Building a superpotential for a hybrid string potential for bottom–charm mesons, one function at a time

In the continuum in three dimensions, H = −0.4∇² + V(r), in GeV and GeV⁻¹, for a reduced mass of 1.25, with V(r) = √(1.25 + 0.04r²) + 0.05/r. Bound the lowest level E with ℓ = 0 and with ℓ = 1 by factorizing H. Errors are relative to the kinetic energy.

Bounds are rounded outwards (lower ones down, upper ones up). Errors come from the printed numbers, unless stated otherwise; those marked "under" are worst cases, rounded up.

For ℓ = 0 and any φ(r), let A = d/dr − 1/r + φ. On reduced radial functions H = 0.4A†A + L, where L = V + 0.4(φ′ + 2φ/r − φ²), so E ≥ inf L (Barta), as A†A ≥ 0. If the solution of Au = 0 has a finite norm and energy, it gives the upper bound ⟨L⟩. Maximizing inf L is a convex problem. Of 32 candidate terms, each step adds the one that does best and can be rounded and proved in interval arithmetic, with near ties going to the shorter formula. A few of the others, picked by rank, are compared with it, using unrounded and uncertified optima. The tables give each step's bounds, L at a few radii, and the time to round and prove the lower bound. Errors are measured from the middle of the node count's interval.

1. Alone, r/√(100 + r²) leaves an error of 7.6%. Using r/(100 + r²) instead would make it 1.6 times as large, and using r e^(−0.01r²) instead would make it 1.7 times as large. With φ = 1.96r/√(100 + r²), L = 0.05/r + √(1.25 + 0.04r²) + 2.352/√(100 + r²) − 1.53664r²/(100 + r²) − 0.784r²/(100 + r²)^(3/2) ≥ 1.3775, tightest at r ≈ 2.8. Here u = r exp(−1.96√(100 + r²)).
2. Adding √(2 + r) removes 89% of the error. That gain would be 99.8% as large with a constant, 86% with r e^(−0.5r) and under 1% with 1/r. With φ = 2.24r/√(100 + r²) − 0.0383√(2 + r), L = 0.05/r − 0.001173512 − 0.000586756r − 0.03064√(2 + r)/r + √(1.25 + 0.04r²) − 0.00766/√(2 + r) + 0.0686336r√(2 + r)/√(100 + r²) + 2.688/√(100 + r²) − 2.00704r²/(100 + r²) − 0.896r²/(100 + r²)^(3/2) ≥ 1.38495, tightest at r ≈ 3.4.
3. Adding r e^(−0.01r²) removes 46% of the error. That gain would be 81% as large with r/(100 + r²), 2.9% with √(5 + r) and under 1% with 1/r. With φ = 2.6r/√(100 + r²) − 0.034√(2 + r) − 0.0403r e^(−0.01r²), φ′ = 260/(100 + r²)^(3/2) − 0.017/√(2 + r) + 0.000806(r² − 50)e^(−0.01r²) and L ≥ 1.38539, tightest at r ≈ 1.6 and 3.9.
4. Adding √(10 + r) removes 99.6% of the error. That gain would be 99.8% as large with a constant. With φ = 2.454r/√(100 + r²) + 0.1577√(2 + r) − 0.0627646r e^(−0.01r²) − 0.0902367√(10 + r), φ′ = 245.4/(100 + r²)^(3/2) + 0.07885/√(2 + r) + 0.001255292(r² − 50)e^(−0.01r²) − 0.04511835/√(10 + r) and L ≥ 1.3858976, tightest at r ≈ 2.5 and 4.7.

A validated node count gives 1.385899564 < E < 1.385899565, with a kinetic energy near 0.111.
step | lower | error | upper | error | L(0.5) | L(1.5) | L(2.5) | L(3.8) | L(6) | time
1 | 1.3775 | 7.6% | 1.38615 | 0.23% | 1.4534 | 1.3880 | 1.3781 | 1.3818 | 1.4256 | 20 ms
2 | 1.38495 | 0.86% | u ∉ L² | – | 1.38795 | 1.38531 | 1.38541 | 1.38521 | 1.4054 | 40 ms
3 | 1.38539 | 0.46% | u ∉ L² | – | 1.39412 | 1.38541 | 1.38562 | 1.38539 | 1.39114 | 70 ms
4 | 1.3858976 | 0.0018% | 1.3858995645 | under 5×10⁻⁷% | 1.3859228 | 1.3859000 | 1.3858977 | 1.3858983 | 1.3859072 | 0.2 s

Refitting without one term multiplies the final unrounded error by 3700 (r/√(100 + r²)), 230 (√(2 + r)), 500 (r e^(−0.01r²)) and 280 (√(10 + r)). At step 4 the dual optimum (uncertified), the lowest-energy distribution that these terms can't rule out, puts probabilities 0.159, 0.665 and 0.176 at r ≈ 0.892, 2.51 and 4.66. Its ⟨r⟩ ≈ 2.63 and ⟨V⟩ ≈ 1.28 compare with the true 2.63 and 1.28.

For ℓ = 1, L = V + 0.4(φ′ + 4φ/r − φ²).

1. Alone, r/√(100 + r²) leaves an error of 3.2%. Using r/(100 + r²) instead would make it 2.5 times as large, and using r e^(−0.01r²) instead would make it 2.9 times as large. With φ = 2r/√(100 + r²), L = 0.05/r + √(1.25 + 0.04r²) + 4/√(100 + r²) − 1.6r²/(100 + r²) − 0.8r²/(100 + r²)^(3/2) ≥ 1.5276, tightest at r ≈ 3.8. Here u = r² exp(−2√(100 + r²)).
2. Adding r e^(−0.1r) removes 88% of the error. That gain would be 98% as large with r/√(25 + r²). With φ = 2.57r/√(100 + r²) − 0.0783r e^(−0.1r), L = 0.05/r + √(1.25 + 0.04r²) − 0.1566e^(−0.1r) + 0.003132r e^(−0.1r) − 0.002452356r²e^(−0.2r) + 5.14/√(100 + r²) + 0.1609848r²e^(−0.1r)/√(100 + r²) − 2.64196r²/(100 + r²) − 1.028r²/(100 + r²)^(3/2) ≥ 1.53289, tightest at r ≈ 2.2 and 4.5. Here u = r² exp(−2.57√(100 + r²) − 7.83e^(−0.1r) − 0.783r e^(−0.1r)).
3. Adding r e^(−0.01r²) removes 25% of the error. That gain would be 74% as large with r e^(−0.2r). With φ = 2.7r/√(100 + r²) − 0.06r e^(−0.1r) − 0.0281r e^(−0.01r²), φ′ = 270/(100 + r²)^(3/2) + 0.006(r − 10)e^(−0.1r) + 0.000562(r² − 50)e^(−0.01r²) and L ≥ 1.53307, tightest at r ≈ 2.5 and 5.0.

A validated node count gives 1.53360932 < E < 1.53360934, with a kinetic energy near 0.185.
step | lower | error | upper | error | L(1) | L(2.3) | L(3.4) | L(4.7) | L(7) | time
1 | 1.5276 | 3.2% | 1.53376 | 0.081% | 1.5672 | 1.5362 | 1.5284 | 1.5307 | 1.5788 | 20 ms
2 | 1.53289 | 0.39% | 1.5336187 | 0.0051% | 1.5437 | 1.53291 | 1.53325 | 1.53297 | 1.5477 | 40 ms
3 | 1.53307 | 0.29% | 1.5336125 | 0.0017% | 1.5463 | 1.53311 | 1.53336 | 1.53311 | 1.53849 | 60 ms

At step 3 the dual optimum (uncertified), the lowest-energy distribution that these terms can't rule out, puts probabilities 0.617 and 0.383 at r ≈ 2.60 and 4.93. Its ⟨r⟩ ≈ 3.49 and ⟨V⟩ ≈ 1.35 compare with the true 3.49 and 1.35.

These factorizations alone put the excitation energy between 0.14717 and 0.14772.